Choosing moments to bound the energy of a seven-site cluster with 12 bonds in the Hubbard model

The seven sites have one orbital each, and the 12 bonds are 1–2–3–4, 5–6, 1–3, 1–4, 1–5, 2–4, 3–5, 3–6, 3–7 and 5–7. The Hamiltonian is H = −Σ tᵢⱼhᵢⱼ + U Σ nᵢ↑nᵢ↓, where hᵢⱼ = Σσ (c†ᵢσ cⱼσ + h.c.) hops along a bond. The hopping tᵢⱼ is −1.5 on 2–4, and −1 on the other bonds, with U = 4.

E₀ is the lowest energy of this finite lattice model with four electrons. Which of nine families of constraints raise a lower bound on it most cheaply?

Bounds are rounded outwards (lower ones down, upper ones up), and in the table of candidates, shares between 1.5% and 2% are rounded down. Unless stated otherwise, gaps and percentages come from the printed numbers.

The one-electron levels are −2, −1.549, −1.500, −0.422, 0, 1.571 and 3.899, so four free electrons close a shell below a gap of 0.049, at a total of −7.10. With the interaction, the best determinant found, with Sᶻ = 1, gives E₀ ≤ −5.8371, and a Lanczos vector of spin 1 over 441 determinants gives E₀ ≤ −6.2198. Their difference, 0.3827, serves as the correlation energy.

A ground state makes the matrix ⟨A†B⟩ positive semidefinite for A, B in any list of operators, and has ⟨A†(Σnᵢ − 4)⟩ = 0, so the least ⟨H⟩ under these conditions is a lower bound. The first list has 1, cᵢσ, nᵢ, nᵢ↑nᵢ↓, cᵢ↑cᵢ↓, the spins Sᵢ and their adjoints. Averaging over spin rotations and the four permutations of the sites that preserve H leaves 92 unknown moments, and the bound is −7.0727. No state has the optimal moments found. They make site 3 empty, single and double with probabilities p₀ = 0.000, p₁ = 1.000 and p₂ = 0.000, for which Cauchy–Schwarz limits √(⟨h₁₃⟩² + ⟨h₂₃⟩² + ⟨h₃₄⟩² + ⟨h₃₅⟩² + ⟨h₃₆⟩² + ⟨h₃₇⟩²) to √(8p₁)(√p₀ + √p₂) = 0.00, yet they have √(0.119² + 0.632² + 0.632² + 0.205² + 0.971² + 0.971²) = 1.66.

At site 2 the equations of motion are
  [c₂↑, H] = c₁↑ + c₃↑ + 1.5c₄↑ + 4n₂↓c₂↑,
  [n₂↓c₂↑, H] = 4n₂↓c₂↑ + (n₂↓c₁↑ − S⁻₂c₁↓ + c†₁↓c₂↑c₂↓) + (n₂↓c₃↑ − S⁻₂c₃↓ + c†₃↓c₂↑c₂↓) + 1.5(n₂↓c₄↑ − S⁻₂c₄↓ + c†₄↓c₂↑c₂↓).
They suggest some of these nine candidates, each taken together with adjoints, spin-rotated images and i ↔ j:
- Hubbard operators: nᵢ↓cᵢ↑ on the 7 sites
- bond hops: c†ᵢσ cⱼσ′ on the 12 bonds
- spin-dressed electrons: Sᶻᵢcⱼ↑ + S⁻ᵢcⱼ↓ on the 12 bonds
- pair-dressed holes: c†ⱼ↓cᵢ↑cᵢ↓ on the 12 bonds
- spin-3/2 operators: S⁺ᵢcⱼ↓ on the 12 bonds
- electron triples: cᵢ↑cᵢ↓cⱼ↑ on the 12 bonds
- distant spin dressings: Sᶻᵢcₖ↑ + S⁻ᵢcₖ↓ on the 9 pairs i, k two bonds apart
- two-site density matrices: ρ ⪰ 0 on the 12 bonds
- three-site density matrices: ρ ⪰ 0 on the 21 connected triples

Each round tries every candidate left. The table gives the share of the remaining gap that it closes, and in brackets the moments that it adds. Of those that close at least 2% and a third of the round's largest share, the best per added moment is kept. A row ends when its family is kept. We stop after six rounds. Figures for sets whose bounds aren't printed use unrounded values.

candidate | round 1 | round 2 | round 3 | round 4 | round 5 | round 6
Hubbard operators | 26% (34)
bond hops | 68% (174) | 61% (159) | 18% (114) | 22% (94) | 30% (54) | 20% (54)
spin-dressed electrons | 0% (183) | 77% (190)
pair-dressed holes | 22% (159) | 8% (198) | 36% (264) | 46% (303)
spin-3/2 operators | 0% (170) | 0% (154) | 8% (30) | 14% (0) | 5% (0) | 3% (0)
electron triples | 0% (183) | 0% (167) | 1.5% (147) | 1.7% (147) | 43% (30) | 27% (30)
distant spin dressings | 0% (82) | 15% (95) | 33% (168)
two-site density matrices | 14% (23) | 24% (0) | 15% (0) | 14% (0) | 24% (0)
three-site density matrices | 73% (746) | 72% (712) | 69% (580) | 67% (556) | 67% (424) | 57% (424)

round | added | moments | largest block | seconds for the kept set | E₀ ≥ | gap/correlation energy
1 | Hubbard operators | 126 | 10 | 0.06 | −6.8481 | 164%
2 | spin-dressed electrons | 316 | 25 | 0.1 | −6.3641 | 38%
3 | distant spin dressings | 484 | 32 | 0.3 | −6.3162 | 25%
4 | pair-dressed holes | 787 | 47 | 0.7 | −6.2718 | 14%
5 | two-site density matrices | 787 | 47 | 0.9 | −6.2595 | 10%
6 | electron triples | 817 | 47 | 1.1 | −6.2488 | 7.6%

The spin-dressed electrons work together with the Hubbard operators: they raise the bound by under 0.001 in round 1, but by 0.4840 in round 2. Once the spin-dressed electrons are in, the gain from three-site density matrices falls from 0.451 to 0.099. Leaving one family out of the final set multiplies its gap by 5.9 (Hubbard operators), 9.7 (spin-dressed electrons), 1.89 (distant spin dressings), 2.8 (pair-dressed holes), 1.02 (two-site density matrices) and 1.37 (electron triples).

Here are some uncertified moments of the optima found, beside the symmetry-averaged trial state's. Spin correlations are left out where the energy needn't fix them yet.

moment | round 1 | round 2 | round 6 | trial state
⟨n₁⟩ | 0.460 | 0.568 | 0.568 | 0.570
⟨n₂⟩ | 0.743 | 0.660 | 0.643 | 0.637
⟨n₃⟩ | 0.746 | 0.677 | 0.681 | 0.682
⟨n₅⟩ | 0.616 | 0.599 | 0.611 | 0.614
⟨n₆⟩ | 0.346 | 0.418 | 0.427 | 0.430
⟨n₁↑n₁↓⟩ | 0.002 | 0.014 | 0.018 | 0.020
⟨n₂↑n₂↓⟩ | 0.000 | 0.001 | 0.0003 | 0.0005
⟨n₃↑n₃↓⟩ | 0.004 | 0.019 | 0.020 | 0.024
⟨n₅↑n₅↓⟩ | 0.003 | 0.028 | 0.035 | 0.039
⟨n₆↑n₆↓⟩ | 0.0004 | 0.008 | 0.011 | 0.012
⟨h₁₂⟩ | −0.243 | −0.362 | −0.338 | −0.323
⟨h₁₃⟩ | −0.190 | −0.174 | −0.213 | −0.231
⟨h₁₅⟩ | −1.045 | −1.014 | −1.004 | −1.025
⟨h₂₃⟩ | −0.437 | −0.429 | −0.418 | −0.416
⟨h₂₄⟩ | −1.032 | −0.727 | −0.721 | −0.725
⟨S₁·S₂⟩ | – | 0.030 | 0.029 | 0.028
⟨S₁·S₃⟩ | – | 0.037 | 0.037 | 0.040
⟨S₁·S₅⟩ | – | −0.151 | −0.174 | −0.178
⟨S₂·S₃⟩ | – | 0.063 | 0.065 | 0.078

The mean occupations per one-electron orbital, each rounded on its own, are:

level | round 1 | round 2 | round 6 | trial state
−2.000 | 1.666 | 1.748 | 1.793 | 1.825
−1.549 | 1.075 | 1.064 | 1.010 | 0.997
−1.500 | 1.259 | 1.023 | 1.003 | 1.000
−0.422 | 0.0004 | 0.123 | 0.121 | 0.102
0.000 | 0.000 | 0.019 | 0.039 | 0.040
1.571 | 0.00007 | 0.014 | 0.023 | 0.023
3.899 | 0.00005 | 0.009 | 0.010 | 0.012

With the multipliers checked in interval arithmetic, the families kept give −6.2488 ≤ E₀ ≤ −6.2198. For other values of U, here is the bracket with the first list and Hubbard operators, and the share of it that one more family closes.

U | −8 | −2 | 1 | 2 | 8 | 16
E₀ ≤ | −18.606 | −9.165 | −6.739 | −6.511 | −5.945 | −5.757
E₀ ≥ | −19.291 | −9.541 | −6.923 | −6.880 | −6.828 | −6.817
bond hops | 35% | 54% | 76% | 68% | 55% | 52%
spin-dressed electrons | 32% | 42% | 83% | 80% | 74% | 72%
pair-dressed holes | 31% | 20% | 39% | 20% | 3% | 2%
spin-3/2 operators | 0% | 0% | 0% | 0% | 0% | 0%
electron triples | 0% | 0% | 0% | 0% | 0% | 0%
distant spin dressings | 1% | 5% | 18% | 17% | 14% | 13%
two-site density matrices | 32% | 21% | 23% | 24% | 22% | 22%
three-site density matrices | 70% | 63% | 78% | 75% | 67% | 62%